Casimir bounds for Mn₇ as a fan of 5 triangles

Sites 1, 2, 7 are Mn³⁺ (s = 2); sites 3, 4, 5, 6 are Mn⁴⁺ (s = 3/2). H = Σ J Sᵢ·Sⱼ over 11 bonds (model values, cm⁻¹):
J = 60 on 3–7, 4–7, 5–7, 6–7
J = 20 on 2–3
J = 10 on 1–2, 3–4, 4–5, 5–6
J = −4 on 1–7, 2–7
Bound E₀, the lowest of its 32,000 energies, by splitting H into solvable pieces.

Bounds are rounded outwards (lower ones down, upper ones up). Gaps, the slack and its shares come from the printed numbers.

If H is a sum of pieces, E₀ is at least the sum of their lowest eigenvalues. S(A) sums the spins on the sites A, so S(A)² = Σ s(s+1) + 2Σ Sᵢ·Sⱼ. Two such spins of sizes a and b, coupled to c (written a ⊗ b → c), have S(A)·S(B) = [c(c+1) − a(a+1) − b(b+1)]/2.

Minimizing each bond, E₀ ≥ −10×2×(2 + 1) − 2×4×2×2 − 20×(3/2)×(2 + 1) − 3×10×(3/2)×(3/2 + 1) − 4×60×(3/2)×(2 + 1) = −1374.5. That would need S₇·S(3,4,5,6) = −4×4.5 = −18, below its minimum −14.

A star is a site with some of its neighbours. A linear program shares the couplings among stars:
  55 S₇·S(3,4,5,6) ≥ −55×2×(6 + 1) = −770
  5 S₄·S(3,5,7) ≥ −5×(3/2)×(5 + 1) = −45
  5 S₅·S(4,6,7) ≥ −5×(3/2)×(5 + 1) = −45
  10 S₂·S(1,3) ≥ −10×2×(7/2 + 1) = −90
  5 S₃·S(2,4) ≥ −5×(3/2)×(7/2 + 1) = −33.75
  5 S₃·S(2,7) ≥ −5×(3/2)×(4 + 1) = −37.5
  5 S₆·S(5,7) ≥ −5×(3/2)×(7/2 + 1) = −33.75
  −4 S₁·S₇ ≥ −4×2×2 = −16
  −4 S₂·S₇ ≥ −4×2×2 = −16
Pairs in several pieces get their full J: 10 + 2×5 = 20 on 2–3; 2×5 = 10 on 3–4, 4–5, 5–6; 55 + 5 = 60 on 3–7, 4–7, 5–7, 6–7. So E₀ ≥ −770 − 45 − 45 − 90 − 33.75 − 37.5 − 33.75 − 16 − 16 = −1087. No weights do better: ⟨Sᵢ·Sⱼ⟩ = −4.5 on 1–2, 2–3, 6–7; 4 on 1–7, 2–7; −2.25 on 3–4, 5–6; −3 on 3–7; −3.5 on 4–5; −3.25 on 4–7, 5–7 obeys all such inequalities at this energy. But it makes S(4,5,7)² = 13.5 + 2×(−3.5 − 2×3.25) = −6.5, below its minimum 0.

Adding triangles:
  40 S₇·S(3,4,5,6) ≥ −40×2×(6 + 1) = −560
  10 S₂·S(1,3) ≥ −10×2×(7/2 + 1) = −90
  10 S₃·S(2,7) ≥ −10×(3/2)×(4 + 1) = −75
  5 S(3,4,7)² ≥ 0
  5 S(4,5,7)² ≥ 0
  5 S(5,6,7)² ≥ 0
  −4 S₁·S₇ ≥ −4×2×2 = −16
  −4 S₂·S₇ ≥ −4×2×2 = −16
  10 S₆·S₇ ≥ −10×(3/2)×(2 + 1) = −45
Pairs in several pieces get their full J: 2×10 = 20 on 2–3; 40 + 2×10 = 60 on 3–7, 4–7, 5–7, 6–7. Subtract the squares' s(s+1) terms, 15×6 + 30×3.75 = 202.5. So E₀ ≥ −560 − 90 − 75 − 16 − 16 − 45 − 202.5 = −1004.5. Bicliques such as S(1,3)·S(2,7) gain nothing.

S(A)², S(B)² and S(A)·S(B) commute, so mixed pieces are solvable too, bonded or not:
  60 S₇·S(3,4,5,6) + 5 S(3,4,5,6)² is least at 2 ⊗ 6 → 4: 60×(−14) + 5×42 = −630
  6 S₂·S(1,3) ≥ −6×2×(7/2 + 1) = −54
  −4 S₇·S(1,2) + 2 S(1,2)² is least at 2 ⊗ 2 → 4: −4×4 + 2×6 = −4
  14 S₂·S₃ ≥ −14×(3/2)×(2 + 1) = −63
  −10 S₃·S₅ ≥ −10×(3/2)×(3/2) = −22.5
  −10 S₃·S₆ ≥ −10×(3/2)×(3/2) = −22.5
  −10 S₄·S₆ ≥ −10×(3/2)×(3/2) = −22.5
Pairs in several pieces get their full J: 6 + 4 = 10 on 1–2; 14 + 6 = 20 on 2–3; 10 − 10 = 0 on 3–5, 3–6, 4–6. Subtract the squares' s(s+1) terms, 4×6 + 20×3.75 = 99. So E₀ ≥ −630 − 54 − 4 − 63 − 22.5 − 22.5 − 22.5 − 99 = −917.5.

Any state's mean energy bounds E₀ from above. A collinear state with 2, 7 down frustrates 1–7, 3–4, 4–5, 5–6 and gives −4×180 − 60 − 40 − 16 + 16 + 3×22.5 = −752.5. In a coupled state Sᵢ acts as gᵢS(A) (projection theorem), with g = 1 at first. Joining A to B adds the energy K times the product S(A)·S(B), where K = Σ J gᵢgⱼ over the bonds between them:
  Align S(3,4,5,6) to 6: g = 1/4, inner bonds 3×10×2.25 = 67.5.
  S(3,4,5,6) with S₇, 6 ⊗ 2 → 4: product (20 − 42 − 6)/2 = −14, K = 4×60×(1/4) = 60, energy −840; g scales by (42 − 14)/20 = 7/5 and −2/5.
  S₁ with S(3…7), 2 ⊗ 4 → 6: product (42 − 6 − 20)/2 = 8, K = −4×(−2/5) = 1.6, energy 12.8; g scales by (6 + 8)/42 = 1/3 and 2/3.
  S(1,3…7) with S₂, 6 ⊗ 2 → 4: product (20 − 42 − 6)/2 = −14, K = 10×(1/3) + 20×(7/30) − 4×(−4/15) = 136/15, energy −1904/15.
So E₀ ≤ 67.5 − 840 + 12.8 − 1904/15 = −26599/30, with S = 4.

method | certified E₀ | relative gap to −891.30
11 bonds | ≥ −1374.50 | 54%
+ 75 stars | ≥ −1087.00 | 22%
+ 5 triangles | ≥ −1004.50 | 13%
+ 4 bicliques | ≥ −1004.50 | 13%
7 pieces as above | ≥ −917.50 | 2.9%
best mixed pieces found (0.1 s) | ≥ −911.78 | 2.3%
SDP, ⟨O†O⟩ ≥ 0 for O linear in the spins (21 moments, <0.1 s) | ≥ −1180.79 | 32%
SDP, O quadratic (252 moments, <0.1 s) | ≥ −892.00 | 0.079%
collinear | ≤ −752.50 | 16%
coupled | ≤ −886.63 | 0.52%
diagonalization (blocks ≤ 664, 0.3 s) | −891.31 to −891.30 | 0

Uncertified ⟨Sᵢ·Sⱼ⟩ in the ground state (coupled state in brackets): −4.85 (−4.67) on 1–2, −3.15 (−3.20) on 1–7, −3.58 (−3.27) on 2–3, 3.56 (3.73) on 2–7, 2.19 (2.25) on 3–4, −3.38 (−3.50) on 3–7, 2.25 (2.25) on 4–5, −3.52 (−3.50) on 4–7, 2.25 (2.25) on 5–6, −3.52 (−3.50) on 5–7, −3.52 (−3.50) on 6–7. The last split's slack, −891.3 + 917.5 = 26.2, divides among its pieces by how far their means in that state (from unrounded correlations) exceed their minima:
piece | mean | minimum | share
14 S₂·S₃ | −50.1 | −63 | 49%
−4 S₇·S(1,2) + 2 S(1,2)² | 3.0 | −4 | 27%
6 S₂·S(1,3) | −50.6 | −54 | 13%
60 S₇·S(3,4,5,6) + 5 S(3,4,5,6)² | −628.1 | −630 | 7%
−10 S₃·S₆ | −21.98 | −22.5 | 2%
−10 S₃·S₅ | −21.99 | −22.5 | 2%
−10 S₄·S₆ | −22.49 | −22.5 | <0.5%

Diagonalization finds S = 4 for the ground state. It puts other total spins, led by 3, above −883.36, so at least 7.94 cm⁻¹ higher.